Extended Bose–Hubbard model on the kagome bilayer at filling 1/2

Each site of the infinite kagome bilayer (one layer directly above the other) holds any number of bosons, n = b†b. A site has 4 in-plane bonds and 1 interlayer bond.
H = −Σ_in-plane K_ij − Σ_interlayer K_ij + 0.2 Σ_in-plane n_i n_j + 0.2 Σ_interlayer n_i n_j + Σ u_i, with K_ij = b_i†b_j + h.c. and u = 2n(n − 1).
Bound e, the lowest energy per site at mean density ⟨n⟩ = 1/2.

Bounds and percentage ranges are rounded outwards (lower ends down, upper ends up). Gaps and other percentages come from the printed numbers.

Anderson's bound writes H as a sum of overlapping cluster Hamiltonians h, each at least its lowest level. A chemical potential handles the density: replacing u by v = u + 3n shifts e by 1.5. Each h conserves N = Σ n, so small N can be diagonalized (levels at or near the minimum are rounded down, to certified floors). For the tail of large N, h is bounded by a sum of one-site floors, since ±K_ij ≤ n_i + n_j, and n_i n_j ≥ 0.
An in-plane bond has h = −K₁₂ + 0.2n₁n₂ + 0.2(v₁ + v₂). On |1, 1⟩, |2, 0⟩ (symmetrized) it is [1.4, −2; −2, 2]. For N = 0…3 the lowest levels are 0, −0.4001, −0.322, 0.242. For whole n the floor is 0.4n² − 0.8n ≥ 0.6n − 1.2 on each end, so h ≥ 0.6N − 2.4, which is at least 0 from N = 4 on.
An interlayer bond has the same h as an in-plane bond.
So e ≥ −1.5 + 2 × (−0.4001) + 1/2 × (−0.4001) ≥ −2.501.

For the star of bonds around a site, let h be 0.59u + 1.66n at the centre, plus the mean of 0.33u + 1.47n − 2K + 0.4n n_centre over its 4 in-plane neighbours, plus 0.08u + 0.37n − 0.5K + 0.1n n_centre for its interlayer neighbour. For N = 0…6 the lowest levels are 0, −0.277, −0.395, −0.3985, −0.307, −0.129, 0.13, and none is below 0.468 from there to N = 11. For whole n the floor is 1.18n² − 2.02n ≥ 0.3n − 1.14 on the centre, 0.165n² − 0.2975n ≥ 0.3n − 0.535 on each of 4 tips and 0.16n² − 0.29n ≥ 0.3n − 0.54 on one tip, so h ≥ 0.3N − 3.82, which is at least −0.22 from N = 12 on. The stars add up to H with u replaced by u + 3.5n, so e ≥ −1.75 − 0.3985 ≥ −2.149.

Trial states bound e from above. The best Gutzwiller product of one-site states that was found has probabilities P(0), P(1), … ≈ 0.567, 0.369, 0.060, 0.004, <0.001, … with |⟨b⟩| = 0.69. From its unrounded amplitudes, on-site energy 0.286, neighbours' interaction 0.125 and hopping −2.412 give e ≤ −2.001. Products of clusters of 2 sites, holding all the interlayer bonds, give −2.006. Those of 3 sites, holding 1/2 of the in-plane bonds, give −2.012.

In the table, a cluster's bonds first have equal weights within a class, each with its share of its ends. Then each u, n, K_ij and n_i n_j gets its own weight. The chemical potential is optimized for every entry. Sectors up to the listed N (lower for a row's smaller clusters) are certified one by one, on symmetric states, which hold the lowest level by Perron–Frobenius. A star's rim is the bonds among its tips. An asterisk means that the tail's floor is reached, so a higher N could do better. Gaps from the reweighted bounds to −2.012 are relative to T = 2.41, the size of the hopping energy in the cluster product.
clusters | sites | N ≤ | states in the largest sector | e ≥ (equal) | e ≥ (reweighted) | gap | seconds
bonds | 2, 2 | 24 | 13 | −2.501 | −2.501 | 20% | 0.2
triangles + interlayer bonds | 3, 2 | 13 | 21 | −2.301 | −2.270* | 11% | 0.2
4-rings | 4 | 8 | 45 | −2.274 | −2.274 | 11% | 0.04
stars | 6 | 12 | 603 | −2.150 | −2.149 | 5.7% | 0.4
stars with their rims | 6 | 12 | 1092 | −2.163 | −2.149 | 5.7% | 0.5

Once averaged over the lattice's symmetries, a state has the same ⟨n⟩, ⟨u⟩ and ⟨K⟩ throughout each class, and reweighting exploits that. The optimum of the equally weighted stars has these uncertified averages:
part | averages | its best share of the class's u or K
α: 1 site of degree 5 | ⟨n⟩ = 0.50, ⟨u⟩ = 0.225 | 0.59
β: 4 sites of degree 1 | ⟨n⟩ = 0.50, ⟨u⟩ = 0.193 | 0.33
γ: 1 site of degree 1 | ⟨n⟩ = 0.50, ⟨u⟩ = 0.193 | 0.08
4 in-plane bonds α–β | ⟨K⟩ = 0.98 | 1.00
1 interlayer bond α–γ | ⟨K⟩ = 0.98 | 1.00
After reweighting, ⟨u⟩ = 0.210 on sites, ⟨K⟩ = 0.98 on in-plane bonds and ⟨K⟩ = 0.98 on interlayer bonds. Leaving the weights of n or of u unoptimized gives −2.149 or −2.150. With all weights free, also making equivalent sites agree on every P(n) up to n = 4 adds nothing visible. At the reweighted optimum (−2.149) the 6-site cluster has N = 3, and P(n) ≈ 0.551, 0.399, 0.049, 0.001, <0.001, … on a site of degree 5, against 0.565, 0.373, 0.058, 0.004, <0.001, … in the cluster product. Thus −2.149 ≤ e ≤ −2.012, and the Gutzwiller bound is too high by 0.45% to 6.2% of T.

With the hopping scaled by s, using reweighted stars:
s | e ≥ | Gutzwiller e ≤ | its largest |⟨b⟩|
1/4 | −0.374 | −0.285 | 0.63
1/2 | −0.943 | −0.822 | 0.67
3/4 | −1.540 | −1.403 | 0.69
5/4 | −2.763 | −2.607 | 0.70
3/2 | −3.380 | −3.219 | 0.70
2 | −4.620 | −4.450 | 0.70
As e is concave in s, the true hopping energy at s = 1 is at least (−4.62 + 2.012)/1 = −2.608 and at most (−2.012 + 0.374)/0.75 = −2.184.